²⁸Si in Elliott's model with pairing: Casimir bounds

²⁸Si is modelled as six protons and six neutrons in the sd shell, a finite basis of six oscillator orbitals, outside ¹⁶O. In MeV,
H = −0.02 Q·Q − 0.2 P,
where Q = Σ √(16π/5) r²Y₂ is Elliott's quadrupole operator within the shell (oscillator length 1), and P is isovector pairing, which has the eigenvalue 6 on one fully coherent L = S = 0 pair. Bound the ground-state energy E.

After allowing for any numerical error, bounds are rounded outwards (lower ones down, upper ones up). Gaps come from the printed numbers.

E is at least the sum of the terms' separate minima, which group theory bounds. Q·Q = 4C − 3L(L + 1) ≤ 4C, with the SU(3) Casimir C = λ² + μ² + λμ + 3λ + 3μ. The orbital symmetry is a Young diagram of 12 boxes, with at most four columns (for the four spin–isospin states). Its greatest C comes from giving its rows to orbitals (n_z, n_x, n_y) in an extreme order, with λ = Σ(n_z − n_x) and μ = Σ(n_x − n_y). For [4 4 4],
4·(2,0,0) + 4·(1,1,0) + 4·(1,0,1) = (16, 4, 4), so (λ, μ) = (12, 0) and C = 180.
Another order gives 4·(2,0,0) + 4·(1,1,0) + 4·(0,2,0) = (12, 12, 0), so (λ, μ) = (0, 12) and C = 180.
The best eight of the 18 diagrams are:
diagram | quanta | (λ, μ) | C | −0.08 C
[4 4 4] | (16, 4, 4) | (12, 0) | 180 | −14.4
[4 4 3 1] | 4·(2,0,0) + 4·(1,1,0) + 3·(1,0,1) + (0,2,0) = (15, 6, 3) | (9, 3) | 153 | −12.24
[4 4 2 2] | 4·(2,0,0) + 4·(1,1,0) + 2·(1,0,1) + 2·(0,2,0) = (14, 8, 2) | (6, 6) | 144 | −11.52
[4 4 2 1 1] | 4·(2,0,0) + 4·(1,1,0) + 2·(1,0,1) + (0,2,0) + (0,1,1) = (14, 7, 3) | (7, 4) | 126 | −10.08
[4 3 3 2] | 4·(2,0,0) + 3·(1,1,0) + 3·(1,0,1) + 2·(0,2,0) = (14, 7, 3) | (7, 4) | 126 | −10.08
[4 3 3 1 1] | 4·(2,0,0) + 3·(1,1,0) + 3·(1,0,1) + (0,2,0) + (0,1,1) = (14, 6, 4) | (8, 2) | 114 | −9.12
[4 3 2 2 1] | 4·(2,0,0) + 3·(1,1,0) + 2·(1,0,1) + 2·(0,2,0) + (0,1,1) = (13, 8, 3) | (5, 5) | 105 | −8.4
[4 4 1 1 1 1] | 4·(2,0,0) + 4·(1,1,0) + (1,0,1) + (0,2,0) + (0,1,1) + (0,0,2) = (13, 7, 4) | (6, 3) | 90 | −7.2

The SO(5) quasi-spin Casimir gives P = (12 − v)(18 − v)/8 + [t(t + 1) − T(T + 1)]/2, when v nucleons of isospin t are unpaired. For T ≥ 0, its greatest values are 27 at (v, t, T) = (0, 0, 0), 24 at (0, 0, 2), 21 at (2, 1, 0), 20 at (2, 1, 1) and 19 at (2, 0, 1). Together, E ≥ −14.4 − 0.2·27 = −19.8 MeV.

The density-matrix conditions DQG (⟨O†O⟩ ≥ 0 for O quadratic in the nucleon operators) and T1, T2 (⟨O†O + OO†⟩ ≥ 0 for cubic O) treat the terms together. The caps Q·Q ≤ 720 and P ≤ 27 can be added to them. Gaps to the best upper bound are shares of the quadrupole energy's cap, 14.4 MeV, and the relaxations' means are uncertified.
method | bound | gap | ⟨Q·Q⟩ | ⟨P⟩ | time
separate minima | ≥ −19.80 | 18% | – | – | –
DQG | ≥ −26.54 | 65% | 1071.70 | 25.52 | 70 ms
DQG, caps | ≥ −19.80 | 18% | 720.00 | 27.00 | 70 ms
DQG, T1, T2 | ≥ −17.70 | 3.1% | 693.67 | 19.11 | 0.8 s
DQG, T1, T2, caps | ≥ −17.70 | 3.1% | 693.67 | 19.11 | 0.8 s
Hartree–Fock | ≤ −14.78 | – | 649.30 | 9.00 | 90 ms
diagonalization | ≤ −17.25 | – | 687.17 | 17.53 | 7 s

The DQG optimum exceeds Q·Q's cap by 351.7. Adding one cap alone raises its bound to −19.81 for Q·Q, and the other changes nothing to these digits. With T1 and T2, the caps add nothing to these digits. In the best trial state, the terms fall short of their caps by 0.02·(720 − 687.17) ≈ 0.66 MeV (Q·Q) and 0.2·(27 − 17.53) ≈ 1.89 MeV (P). In all, −17.70 ≤ E ≤ −17.25 MeV, with the lower bound from the row for DQG, T1 and T2, whose own certificate isn't printed. Since no other term can pass its cap, the ground state has ⟨Q·Q⟩ ≥ (17.25 − 0.2·27)/0.02 ≥ 592.